Grand potential of free fermions on the quartz net with two types of bond at T = 1

The infinite quartz net has sites A, B and C in each cell (r₁,r₂,r₃). With a bare letter meaning cell 0, the bonds of type 1 are the translates of A–B, A–B(−1,0,0), A–C(−1,0,−1) and A–C(0,−1,−1); those of type 2 are the translates of B–C and B–C(0,−1,0). Spinless fermions hop with the one-particle matrix h, whose elements are −2 on type 1 and −1 on type 2, at zero chemical potential. With Boltzmann's constant 1, bound W = −T ln 2 − Ω, where Ω is the grand potential per site.

Bounds are rounded outwards (lower ones down, upper ones up), and the gaps between them come from the printed numbers.

Over h's eigenvalues ε, Ω = ⟨ε⟩/2 − T⟨ln 2cosh(ε/2T)⟩. So W is the mean of g(x) = ln cosh((1/2)√x) over the spectrum of x = h². As a sum of T ln(1 + x/ν²) over Matsubara frequencies ν, g has derivatives of alternating sign. The absolute entries of h map the site weights (5, 4, 4) to (32, 28, 28), at most 7 times as much, so x ≤ 49.

Summing the squares in a row of hᵏ gives the diagonal of h²ᵏ.
At A, h²: 4×2² = 16; h⁴: 16² + 4×4² + 8×2² = 352; h⁶: 4×44² + 4×10² + 10×8² + 12×4² + 4×2² = 8992; h⁸: 352² + 4×140² + 4×78² + 4×62² + 2×48² + 2×32² + 8×24² + 4×18² + 12×16² + 16×8² + 4×4² + 4×2² = 258752.
At B and C, h²: 2×2² + 2×1² = 10; h⁴: 10² + 6×4² + 4×2² + 2×1² = 214; h⁶: 2×44² + 2×19² + 2×10² + 8×8² + 16×4² + 2×2² + 2×1² = 5572; h⁸: 214² + 2×120² + 2×116² + 2×112² + 2×78² + 2×62² + 2×48² + 2×44² + 8×24² + 2×18² + 12×16² + 2×12² + 14×8² + 8×4² + 2×2² + 2×1² = 164582.

For k = 0, 1, …, the moments mₖ = ⟨xᵏ⟩ begin 1, 12, 260, 6712, 195972, 6261672, 213558376, 7635120624. The means of (49 − x)xᵏ begin 37, 328, 6028, 132916, 3340956, 93263552.

A Gauss, Radau or Lobatto rule replaces the spectrum by a few weighted nodes with the same moments up to order K, fixing none, one or both ends of x's range as nodes. The others are the roots of a polynomial that is orthogonal under the weight which vanishes at those ends. The rule integrates a Hermite interpolant of g, whose remainder has one sign, so rules with a node at 0 give lower bounds and the others upper bounds.
K = 1: Lobatto gives (37/49) g(0) + (12/49) g(49), so W ≥ 0.687.
   Gauss gives g(12), so W ≤ 1.070.
K = 2: Radau gives (29/65) g(0) + (36/65) g(65/3), so W ≥ 0.910.
   Radau gives 0.9219 g(328/37) + (116/1485) g(49) ≈ 0.7792 + 0.2193, so W ≤ 0.999.
K = 3: Lobatto gives 0.3909 g(0) + 0.5828 g(1507/82) + 0.02630 g(49) ≈ 0 + 0.853 + 0.074, so W ≥ 0.927.
   Gauss, from the roots of 29x² − 898x + 3236, gives 0.6538 g(4.163) + 0.3462 g(26.80) ≈ 0.294 + 0.658, so W ≤ 0.952.
K = 4: Radau, from the roots of 809x² − 37909x + 368861, gives 0.3370 g(0) + 0.514783 g(13.7861) + 0.14825 g(33.073) ≈ 0 + 0.61128 + 0.32400, so W ≥ 0.9352.
   Radau, from the roots of 9621x² − 245059x + 604972, gives 0.5556 g(2.770) + 0.43023 g(22.701) + 0.01417 g(49) ≈ 0.1736 + 0.7304 + 0.0398, so W ≤ 0.9438.
K = 5: Lobatto, from the roots of 453729x² − 18413495x + 154538732, gives 0.3187 g(0) + 0.456859 g(11.8569) + 0.2177 g(28.73) + 0.006713 g(49) ≈ 0 + 0.48427 + 0.43356 + 0.01885, so W ≥ 0.9366.
   Gauss, from the roots of 124293x³ − 6831416x² + 87858223x − 112385132, gives 0.446113 g(1.43513) + 0.463459 g(17.4769) + 0.0904275 g(36.0501) ≈ 0.07566 + 0.65454 + 0.20901, so W ≤ 0.9393.

Gaps are relative to the last row's midpoint, W ≈ 0.938, and some odd K are skipped.
K | W ≥ | W ≤ | gap/W
6 | 0.93757 | 0.93850 | 0.099%
7 | 0.93776 | 0.93808 | 0.034%
8 | 0.93787 | 0.93800 | 0.014%
10 | 0.937919 | 0.937935 | 0.0017%
12 | 0.9379248 | 0.9379271 | 0.00025%
13 | 0.93792537 | 0.93792620 | 8.8×10⁻⁵%
These rules and 14 exact moments took 0.3 s. The high-temperature series begins 3/2 − 65/48 + 839/360 − 39661/7680 ≈ −2.688, with growing terms from the second on. At K = 8, knowing only x ≤ 98 gives W ≤ 0.93804, and having no ceiling W ≤ 0.93808, which multiply the gap by 1.3 and 1.6.

Now reverse the hopping's sign on the B–C(0,−1,0) bonds.
At A, h²: 4×2² = 16; h⁴: 16² + 4×4² + 8×2² = 352; h⁶: 4×44² + 8×8² + 4×6² + 12×4² + 4×2² = 8608.
At B and C, h²: 2×2² + 2×1² = 10; h⁴: 10² + 6×4² + 4×2² + 2×1² = 214; h⁶: 2×44² + 2×19² + 4×8² + 2×6² + 16×4² + 2×2² + 2×1² = 5188.
The moments become 1, 12, 260, 6328, 165252, 4539432, …, first differing at m₃. With the same K for both models, it takes K = 5 to prove that this raises Ω, by W ≤ 0.9314 against the old bound, W ≥ 0.9366.